The order of the low levels of BeH₃⁵⁺ (regular tetrahedron, R = 2.5 bohr)

Two electrons move in the continuum around fixed nuclei: Be, H(1), H(2) and H(3) form a regular tetrahedron of edge R, where R = 2.5. In atomic units Ĥ = h₁ + h₂ + 1/r₁₂, with h = −∇²/2 − 4/r_Be − 1/r_H(1) − 1/r_H(2) − 1/r_H(3). Energies omit the nuclear repulsion, 3·1/2.5 + 3·4/2.5 = 6. The point group is C3v, with Be at (0, 0, 0.87), H(1) at (1.44, 0, −1.17), H(2) at (−0.72, 1.25, −1.17) and H(3) at (−0.72, −1.25, −1.17). Levels are numbered 1¹A₁, 2¹A₁, … in each sector. How much of their order can be proved?

Bounds are rounded outwards (lower ones down, upper ones up). Gaps come from the printed numbers.

The states of h below −1.17 are counted by the eigenvalues above 1 of its Birman–Schwinger kernel. Expanding that in 2024 Sturmians, with a bound on the rest, shows that eigenvalue number 28 is at most 0.964, so there are only 27: 10×a₁ + 8×e + a₂. Gaussian orbitals |i⟩ approximate those, and 2×e + 3×a₁ more allow for correlation. Bounds on their residuals prove h ≥ Σ eᵢ|i⟩⟨i| − 1.17(1 − P), where P projects on all 34. These are the main ones used below, with their radius about the centre of charge, their mean inverse distance from each kind of centre (which shows where they sit) and their e:

orbital | √⟨r²⟩ | ⟨1/r_Be⟩ | ⟨1/r_H(1)⟩ | e
1a₁ | 0.970 | 4.00 | 0.40 | −9.203
2a₁ | 1.30 | 0.86 | 0.59 | −3.625
1e | 1.52 | 0.95 | 0.44 | −3.225
3a₁ | 1.97 | 1.04 | 0.33 | −2.961
4a₁ | 1.9 | 0.69 | 0.62 | −2.616
2e | 2.0 | 0.55 | 0.66 | −2.522
3e | 2.3 | 0.49 | 0.43 | −2.009
5a₁ | 2.5 | 0.50 | 0.43 | −1.995

Without repulsion a configuration has its bare energy, the sum of its e. A state with an electron outside P is only known to lie above −9.203 − 1.17 = −10.373, a ceiling on every bound from these orbitals. Bazley's projection restores part of the repulsion: by Cauchy–Schwarz, 1/r₁₂ is at least the operator that is (Q r₁₂ Q)⁻¹ on a set Q of configurations and 0 elsewhere, so that replacement lowers every level. Here Q holds all 1156 products, and the true Ĥ in the same space gives upper bounds (38 s). Each gap is relative to the level's distance below the one-electron ion at −9.201.

level | leading configuration (uncertified) | its bare energy | lower | upper | gap
1¹A₁ | (1a₁)² 98% | −9.203 − 9.203 = −18.406 | −16.283 | −16.044 | 3.5%
1³A₁ | 1a₁ 2a₁ 94% | −9.203 − 3.625 = −12.828 | −12.168 | −12.157 | 0.37%
2¹A₁ | 1a₁ 2a₁ 89% | −9.203 − 3.625 = −12.828 | −12.126 | −12.100 | 0.90%
1³E | 1a₁ 1e 85% | −9.203 − 3.225 = −12.428 | −11.682 | −11.664 | 0.73%
1¹E | 1a₁ 1e 78% | −9.203 − 3.225 = −12.428 | −11.651 | −11.623 | 1.2%
2³A₁ | 1a₁ 3a₁ 87% | −9.203 − 2.961 = −12.164 | −11.392 | −11.369 | 1.1%
3¹A₁ | 1a₁ 3a₁ 85% | −9.203 − 2.961 = −12.164 | −11.314 | −11.254 | 2.9%
3³A₁ | 1a₁ 4a₁ 81% | −9.203 − 2.616 = −11.819 | −11.239 | −11.210 | 1.4%
2³E | 1a₁ 2e 84% | −9.203 − 2.522 = −11.725 | −11.192 | −11.167 | 1.3%
4¹A₁ | 1a₁ 4a₁ 78% | −9.203 − 2.616 = −11.819 | −11.186 | −11.128 | 3.0%
2¹E | 1a₁ 2e 75% | −9.203 − 2.522 = −11.725 | −11.160 | −11.117 | 2.2%
3³E | 1a₁ 3e 94% | −9.203 − 2.009 = −11.212 | −10.773 | −10.754 | 1.2%
3¹E | 1a₁ 3e 93% | −9.203 − 2.009 = −11.212 | −10.772 | −10.751 | 1.4%
4³A₁ | 1a₁ 5a₁ 94% | −9.203 − 1.995 = −11.198 | −10.763 | −10.743 | 1.3%
5¹A₁ | 1a₁ 5a₁ 90% | −9.203 − 1.995 = −11.198 | −10.752 | −10.723 | 1.9%

The same calculation puts every other level at −10.533 or above, so exactly 5·1 + 3·2 + 4·3 + 3·6 = 41 states lie lower, counting each level's spin and spatial degeneracy. The proved order is 1¹A₁ < 1³A₁ < 2¹A₁ < 1³E < 1¹E < 2³A₁ < 3¹A₁ < 3³A₁ < {2³E, 4¹A₁, 2¹E} < {3³E, 3¹E, 4³A₁, 5¹A₁}, with chains of overlapping enclosures in braces. Within braces, 2³E lies below 2¹E; 3³E lies below 5¹A₁.

Separate Temple–Lehmann bounds with correlated Gaussians, listed only where they beat Bazley's and at least halve the gap, narrow 1¹A₁ to [−16.05974074, −16.05973204], 1³A₁ to [−12.159806, −12.159182], 2¹A₁ to [−12.1131, −12.1035], 1³E to [−11.66945, −11.66719] and 3¹A₁ to [−11.296, −11.270].

Where one configuration makes up at least half of both a triplet and a singlet of the same symmetry, the best of these enclosures test Hund's rule. The means are those of the pure configuration in each spin:

configuration | levels | ⟨r₁₂⟩ | ⟨1/r₁₂⟩ | singlet − triplet | lower level
1a₁ 2a₁ | 1³A₁, 2¹A₁ | 1.64, 1.60 | 0.736, 0.848 | [0.046082, 0.056306] | triplet
1a₁ 1e | 1³E, 1¹E | 1.42, 1.36 | 0.865, 0.988 | [0.01619, 0.04645] | triplet
1a₁ 3a₁ | 2³A₁, 3¹A₁ | 1.41, 1.36 | 0.852, 1.02 | [0.073, 0.122] | triplet
1a₁ 4a₁ | 3³A₁, 4¹A₁ | 2.28, 2.25 | 0.586, 0.677 | [0.024, 0.111] | triplet
1a₁ 2e | 2³E, 2¹E | 2.35, 2.33 | 0.524, 0.560 | [0.007, 0.075] | triplet
1a₁ 3e | 3³E, 3¹E | 2.37, 2.37 | 0.486, 0.490 | [−0.018, 0.022] | undecided
1a₁ 5a₁ | 4³A₁, 5¹A₁ | 2.49, 2.49 | 0.476, 0.495 | [−0.009, 0.040] | undecided